Vibrational levels v = 0 to 4 of ¹¹B³²S

The ²Σ⁺ state of ¹¹B³²S, not rotating and with electron spin ignored, is modelled in cm⁻¹ on the whole line by

H = −6.669 d²/dx² + V, V = 51800y² + 2000y³ + 1000y⁶, y = 1 − e⁻ˣ < 1.

Here x = 1.8(r − 1.621) for a bond length r in Å, and the reduced mass 8.1894 u gives the kinetic coefficient K = 6.669. V was fitted to CCSD(T)/def2-TZVPP energies from 1.40 to 1.94 Å (rms error 3 cm⁻¹ about its unrounded minimum) and made to keep a single well outside that range; the rounded numbers define H.

Enclose the eigenvalues E₀ < … < E₄. Could a single Morse curve have these 5 levels? All claims are about this model, not about experiment.

Bounds, including derived ones and any figure marked "at least", are rounded outwards (lower ones down, upper ones up). Unless stated otherwise, widths and differences come from the printed numbers.

A lower bound on E₄ from a trial function needs one on E₅ first. The Morse curve M = 51000(y + 0.003)² − 23 lies under V, since V − M ≈ 22.54 − 306y + 800y² + 2000y³ + 1000y⁶ is never negative for y ≤ 1 (Sturm's theorem). Its levels, 1169.894(v + ½) − 6.669(v + ½)² − 23, are lower bounds by the min–max principle: E₀ ≥ 560.2, E₁ ≥ 1716.8, E₂ ≥ 2860.0, E₃ ≥ 3989.9, E₄ ≥ 5106.4 and E₅ ≥ 6209.6.

As trial functions take φ_v = exp(−(87.8 − v)x − 88.2e⁻ˣ) L_v^(175.6 − 2v)(176.4e⁻ˣ), with L a Laguerre polynomial. They are the eigenfunctions of a Morse curve close to 51880(y + 0.00113)², and their mean energies ε and variances σ² are rational. Kato's inequalities, ε − σ²/(β − ε) ≤ E_v ≤ ε + σ²/(ε − α) for E_(v−1) ≤ α < ε < β ≤ E_(v+1), pass each level's best bound so far to its neighbour. Going down, the first step is 5162.4524 − 223.97/(6209.6 − 5162.4524) for E₄. Going up from E₀ ≤ 586.183, the first step is 1749.0592 + 87.07/1162.8762 for E₁.

v | ε | σ² | lower | upper
0 | 586.1821 | 44.55 | 586.143 | 586.183
1 | 1749.0592 | 87.07 | 1748.983 | 1749.135
2 | 2899.3891 | 78.60 | 2899.320 | 2899.458
3 | 4037.1832 | 99.33 | 4037.094 | 4037.271
4 | 5162.4524 | 223.97 | 5162.238 | 5162.652

Lehmann's method uses all functions at once: if (H − λ)(H − 6209.6) is negative on a j-dimensional space, at least j levels lie between λ and 6209.6, and as at most 5 lie below that, E_(5−j) > λ. Take exp(−(83.8 + k)x − 88.2e⁻ˣ) for k = 0, …, N − 1, which span φ₀ to φ₄ at N = 5. With Ritz values from above, the widths, in parts per million of the fundamental (1163 cm⁻¹), are as follows. The first row is the table above, and the others are taken before rounding. Only the first row's time includes optimizing the exponents.

functions | E₀ | E₁ | E₂ | E₃ | E₄ | time
one each | 34 | 130 | 120 | 150 | 360 | 600 ms
N = 5 | 0.013 | 0.76 | 11 | 34 | 170 | 5 ms
N = 9 | <0.001 | <0.001 | <0.001 | <0.001 | 0.24 | 8 ms
N = 13 | <0.001 | <0.001 | <0.001 | <0.001 | <0.001 | 10 ms

Combining the same 5 functions divides the width by 2600 for E₀, and by 2.1 for E₄. For v = 1 and 2, ε is provably below E_v (by up to 0.0080), so the mean alone would have been a false upper bound. The best of these enclosures for ¹¹B³²S, rounded outwards, are:

v | E_v | E_v − 2E_(v−1) + E_(v−2)
0 | [586.1465, 586.1466] | –
1 | [1749.0631, 1749.0632] | –
2 | [2899.3971, 2899.3972] | [−12.5828, −12.5824]
3 | [4037.1611, 4037.1612] | [−12.5702, −12.5698]
4 | [5162.3666, 5162.3667] | [−12.5587, −12.5583]

A Morse spectrum has equal second differences, so these levels are not one. Extrapolating it from the lowest three gives 6E₂ − 8E₁ + 3E₀ for v = 4. That lies in [5162.3165, 5162.3182], and is too low by at least 0.048 cm⁻¹.

Gaps and ratios use the printed bounds unless stated. Intermediate decimals and uncertified values are each rounded from full precision.